Stretching zero-point energy of 1,1,1,2-tetrafluorodisilane

Consider the 7 bonds of 1,1,1,2-tetrafluorodisilane (SMILES F[SiH2][Si](F)(F)F), leaving out all other motion: 1 is Si–F (1.612 Å, a = 1.78 Å⁻¹); 2 is Si–Si (2.341 Å, a = 1.18 Å⁻¹); 3 is Si–F (1.629 Å, a = 1.75 Å⁻¹); 4 is Si–F (1.610 Å, a = 1.78 Å⁻¹); 5 is Si–F (1.609 Å, a = 1.77 Å⁻¹); 6 is Si–H (1.486 Å, a = 1.47 Å⁻¹); 7 is Si–H (1.486 Å, a = 1.47 Å⁻¹). With Δrᵢ a bond's extension and aᵢ its Morse parameter, let xᵢ = aᵢΔrᵢ ∈ ℝ, pᵢ = −i∂/∂xᵢ and yᵢ = 1 − exp(−xᵢ). Wilson's kinetic matrix and B3LYP/def2-SVP force constants, rounded and without couplings under 0.4%, give symmetric matrices g and f. In cm⁻¹, H = p·gp + y·fy, with

p·gp = 4.72(p₁² + p₄²) + 1.68p₂² + 4.56p₃² + 4.67p₅² + 37.4(p₆² + p₇²) − 0.87p₁p₂ − 1.1(p₁p₄ + p₁p₅ + p₄p₅) − 0.76p₂p₃ − 0.96p₂p₄ − 0.95p₂p₅ − 0.71(p₂p₆ + p₂p₇) − (p₃p₆ + p₃p₇) − 0.93p₆p₇,
y·fy = 45400y₁² + 32400y₂² + 44300y₃² + 45900y₄² + 46500y₅² + 34100(y₆² + y₇²) + 620y₁y₂ + 840y₁y₃ + 1900(y₁y₄ + y₁y₅ + y₄y₅) + 460y₁y₆ + 470y₁y₇ + 2100y₂y₃ + 530(y₂y₄ + y₂y₅) + 510(y₂y₆ + y₆y₇) + 500y₂y₇ + 1100(y₃y₄ + y₃y₅ + y₃y₆ + y₃y₇) + 450y₄y₆ + 440y₅y₇.

Bound its lowest eigenvalue E. All claims are about this model, not about experiment.

Bounds, including any figure marked "at least", are rounded outwards (lower ones down, upper ones up); within lower bounds, ε and d·η/2 are rounded up, and the bonds' energies down. The percentages below come from the printed numbers.

Uncoupled, each bond would be a Morse oscillator with energy √(gᵢᵢfᵢᵢ) − gᵢᵢ/4, in all 461.733 + 232.887 + 448.313 + 464.275 + 464.831 + 1119.960 + 1119.960 = 4311.959. Since |2gᵢⱼpᵢpⱼ| ≤ ε(gᵢᵢpᵢ² + gⱼⱼpⱼ²) for ε = |gᵢⱼ|/√(gᵢᵢgⱼⱼ), and likewise for f, paying for the cross terms leaves the shares (0.61, 0.276, 0.784, 0.594, 0.594, 0.903, 0.903) of the gᵢᵢ and (0.927, 0.933, 0.906, 0.932, 0.932, 0.957, 0.957) of the fᵢᵢ. So E ≥ 347.37 + 118.27 + 377.9 + 345.61 + 346.03 + 1041.37 + 1041.37 = 3617.92, and with one quantum in bond 2 the next level is at least 3853.78.

Completing a square with any vector field F(x) gives p·gp ≥ div F − F·g⁻¹F. Take F = N(y − η) for a matrix N with diagonal d, so that div F = Σdᵢ(1 − yᵢ), and put η = f⁻¹d/2. What remains is a quadratic form, and

E ≥ tr N − d·η/2 whenever f − Nᵀg⁻¹N ⪰ 0.

For N = diag(377.7, 113.7, 407.1, 374.5, 374.9, 1103.1, 1103.1) that matrix has the pivots 12700, 22700, 6830, 10600, 5010, 855, 4.06, and E ≥ 3854.1 − 20.60. The choice N = √(gf) makes the matrix vanish. Its trace is half the sum of the harmonic frequencies 426.3, 843.5, 901.1, 970.2, 974.4, 2252.4, 2264.1, which before their rounding is at least 4315.948. It has d = (459.60, 225.60, 448.06, 462.00, 462.55, 1129.08, 1129.08) and η = (0.00464, 0.00296, 0.00442, 0.00469, 0.00464, 0.0163, 0.0163), whose unrounded values give d·η/2 ≤ 22.927.

From above, take the product of exp(−bᵢ(1 − mᵢ)xᵢ + bᵢyᵢ), with b = (98.07, 138.9, 98.56, 98.61, 99.79, 30.2, 30.2) and means ⟨y⟩ = m = (0.00467, 0.00308, 0.00443, 0.00473, 0.00467, 0.0163, 0.0163). Its energy is 2145.01 (kinetic) + 2144.67 (variances) + 23.05 (m·fm). Ritz's method multiplies it by polynomials in y. Each distance below is to the best opposite bound, 4293.021 or 4293.056, relative to the anharmonic correction 22.927.

method | bound | distance | time
N diagonal | ≥ 3833.50 | 2000% | 30 ms
N on bonds that meet (31 entries) | ≥ 4283.3 | 43% | 50 ms
N full (49 entries) | ≥ 4293.021 | 0.15% | 30 ms
degree 0 (1 function) | ≤ 4312.8 | 86% | 60 ms
degree 2 (36 functions) | ≤ 4293.74 | 3.1% | 60 ms
degree 4 (330 functions) | ≤ 4293.080 | 0.26% | 90 ms
degree 6 (1716 functions) | ≤ 4293.057 | 0.16% | 200 ms
degree 8 (6435 functions) | ≤ 4293.056 | 0.15% | 500 ms

Temple's inequality cannot start, since 3853.78 is 439 below the trial energy. So 4293.021 ≤ E ≤ 4293.056 for 1,1,1,2-tetrafluorodisilane, and the uncoupled value is too high by at least 18.

Forcing some entries of N to zero, and maximizing its trace again, shows what the 5 kinds of pair with the largest |NᵢⱼNⱼᵢ| are worth; the loss is the fall in the lower bound. Couplings are relative to the geometric mean of the diagonal, and the correlation of the y's is the Ritz state's.

pairs | bonds | in g | in f | correlation | loss
(2,4) | Si–Si, Si–F | −0.170 | 0.007 | −0.091 | 58
(2,5) | Si–Si, Si–F | −0.170 | 0.007 | −0.091 | 58
(1,2) | Si–F, Si–Si | −0.154 | 0.008 | −0.085 | 53
(4,5) | Si–F, Si–F | −0.117 | 0.021 | −0.072 | 48
(1,5) | Si–F, Si–F | −0.117 | 0.021 | −0.072 | 48

For other masses, recalculate the full N, and the Ritz value at degree 8 with b and m adapted to the new g. A deuteron on bond 6 makes g₆₆ = 19.34 and 3979.742 ≤ E ≤ 3979.777. A deuteron on bond 7 makes g₇₇ = 19.34 and 3979.743 ≤ E ≤ 3979.778. These brackets do not decide which site is lowest.

Gaps and ratios use the printed bounds unless stated. Intermediate decimals and uncertified values are each rounded from full precision. The final lower bound is that of the full N, kept to eight decimals.